Quantum bond vibrations in a C₁₈H₁₂ skeleton with two five-membered rings and two seven-membered rings

In a Su–Schrieffer–Heeger model without Coulomb terms, 18 π electrons in all, each of spin ½, move on 18 carbon atoms, bonded along 1–2–3–4–5–6–7–1, 5–12–13–14–15–11–12, 6–8–9–10–11, 8–18–17–16–9. The one-electron matrix h has −t on each of the 21 bonds, and each t is the coordinate of its own untruncated oscillator, with the potential (t − 1)²/κ and the quantum ω. In units of an unstrained bond's hopping, κ = 0.8 and ω = 0.1. Enclose the ground energy E, counted from the free oscillators' zero-point energy.

Bounds are rounded outwards (lower ones down, upper ones up), and both terms of a bond's energy are rounded so as to lower it. The tables' gaps come from the printed numbers.

At t = 1, det(x + h) = (x² + x − 1)(x² + x − 3)(x⁴ − x³ − 3x² + x + 1)(x¹⁰ − x⁹ − 12x⁸ + 10x⁷ + 49x⁶ − 34x⁵ − 78x⁴ + 43x³ + 39x² − 10x − 4). The occupied Hückel levels are −2.502, −2.095, −1.968, −1.435, −1.303, −1.178, −0.738, −0.618, −0.454, which give −24.582. A Lewis structure that doubles 1–2, 3–4, 5–12, 6–7, 8–18, 9–10, 11–15, 13–14, 16–17, at t = 1.8, gives E ≤ −9·2.8 = −25.2.

At any geometry the electrons' energy is at least −tr|X|, with X = h − μ, and tr|X| ≤ tr(A + XA⁻¹X)/2 for every matrix A > 0. That is quadratic in the t's, so H lies above a set of softened harmonic oscillators. For μ = 0 and a diagonal A, each atom adds −A/2. A bond gains −ct², with c the mean of 1/A on its two atoms, and its ground energy is −c/(1 − κc) + (ω/2)(√(1 − κc) − 1).
A = 2.3, as in McClelland's bound, gives E ≥ −18·1.15 − 21(0.6667 + 0.0097) = −34.9044. Better, take A = 2.2 on the twelve atoms with two bonds and 2.6 on the six atoms with three bonds:
eight bonds of type 2–2: c = 5/11, 1 − κc = 7/11, energy −0.7143 − 0.0102
eight bonds of type 2–3: c = 60/143, 1 − κc = 95/143, energy −0.6316 − 0.0093
five bonds of type 3–3: c = 5/13, 1 − κc = 9/13, energy −0.5556 − 0.0084
So E ≥ −(12·2.2 + 6·2.6)/2 − 8·0.7245 − 8·0.6409 − 5·0.564 = −34.7432.

From above, relaxing the bonds to t = 1 + κp, with p the bond order, moves the levels to −3.60, −3.06, −2.94, −2.11, −1.97, −1.77, −1.13, −0.85, −0.74, at an elastic cost of 5.882. From the unrounded levels, that determinant gives E ≤ −30.448, and mixing in states with one phonon and one electron–hole pair gives E ≤ −30.528 (40 ms). The unrounded levels' HOMO–LUMO gap goes from 0.704 to 1.162. The tables give upper minus lower bound relative to the upper bound's gain over Hückel, here 5.946. The choice A = |X|, with μ at the Fermi level, makes the inequality exact at one geometry. At the relaxed one its diagonal is 1.98, 1.93, 1.98, 1.91, 2.21, 2.21, 1.91, 2.19, 2.24, 1.85, 2.24, 2.19, 1.88, 1.98, 1.88, 1.88, 1.98, 1.88. The first two rows are worked above, and each later bound is a separate certificate with a full matrix A.
A | E ≥ | gap
a number | −34.9044 | 74%
by number of bonds | −34.7432 | 71%
|X| with every t ≈ 1.47 | −30.956 | 7.2%
|X| at the relaxed geometry | −30.817 | 4.9%
optimized (40 ms) | −30.804 | 4.6%

At the relaxed geometry the comparison potential touches the true one and is convex, so for classical nuclei that geometry is the global minimum (to 10⁻⁶ in energy). The optimized A leaves frequencies of 0.51 to 0.83 times ω. Against the determinant it loses 0.356, 2.7% of that in the potential's minimum and 97.3% in zero-point energy, while the phonon admixture gains 0.080. Uncertified:
bonds | Hückel p | relaxed t | mean t in the lower bound
1–2, 2–3 | 0.64 | 1.51 | 1.50
1–7, 3–4 | 0.66 | 1.53 | 1.53
4–5, 6–7 | 0.59 | 1.48 | 1.47
5–6 | 0.50 | 1.41 | 1.40
5–12, 6–8 | 0.47 | 1.35 | 1.36
8–9, 11–12 | 0.45 | 1.34 | 1.34
8–18, 12–13 | 0.64 | 1.54 | 1.52
9–10, 10–11 | 0.60 | 1.49 | 1.48
9–16, 11–15 | 0.55 | 1.43 | 1.43
13–14, 17–18 | 0.62 | 1.47 | 1.47
14–15, 16–17 | 0.69 | 1.57 | 1.56

one change | range of relaxed t | E ≥, relaxed A | E ≥, optimized A | E ≤ | gap
ω = 0.03 | as above | −30.559 | −30.558 | −30.473 | 1.4%
ω = 0.3 | as above | −31.553 | −31.465 | −30.664 | 13%
ω = 0.5 | as above | −32.289 | −32.081 | −30.777 | 21%
ω = 1 | as above | −34.129 | −33.493 | −31.001 | 39%
κ = 0.1 | 1.04 to 1.07 | −25.368 | −25.367 | −25.327 | 5.4%
κ = 0.2 | 1.09 to 1.14 | −26.151 | −26.149 | −26.072 | 5.2%
κ = 0.3 | 1.13 to 1.21 | −26.931 | −26.929 | −26.816 | 5.1%
κ = 1.2 | 1.51 to 1.88 | unstable | −33.897 | −33.496 | 4.5%
κ = 1.5 | 1.61 to 2.11 | unstable | −36.234 | −35.724 | 4.6%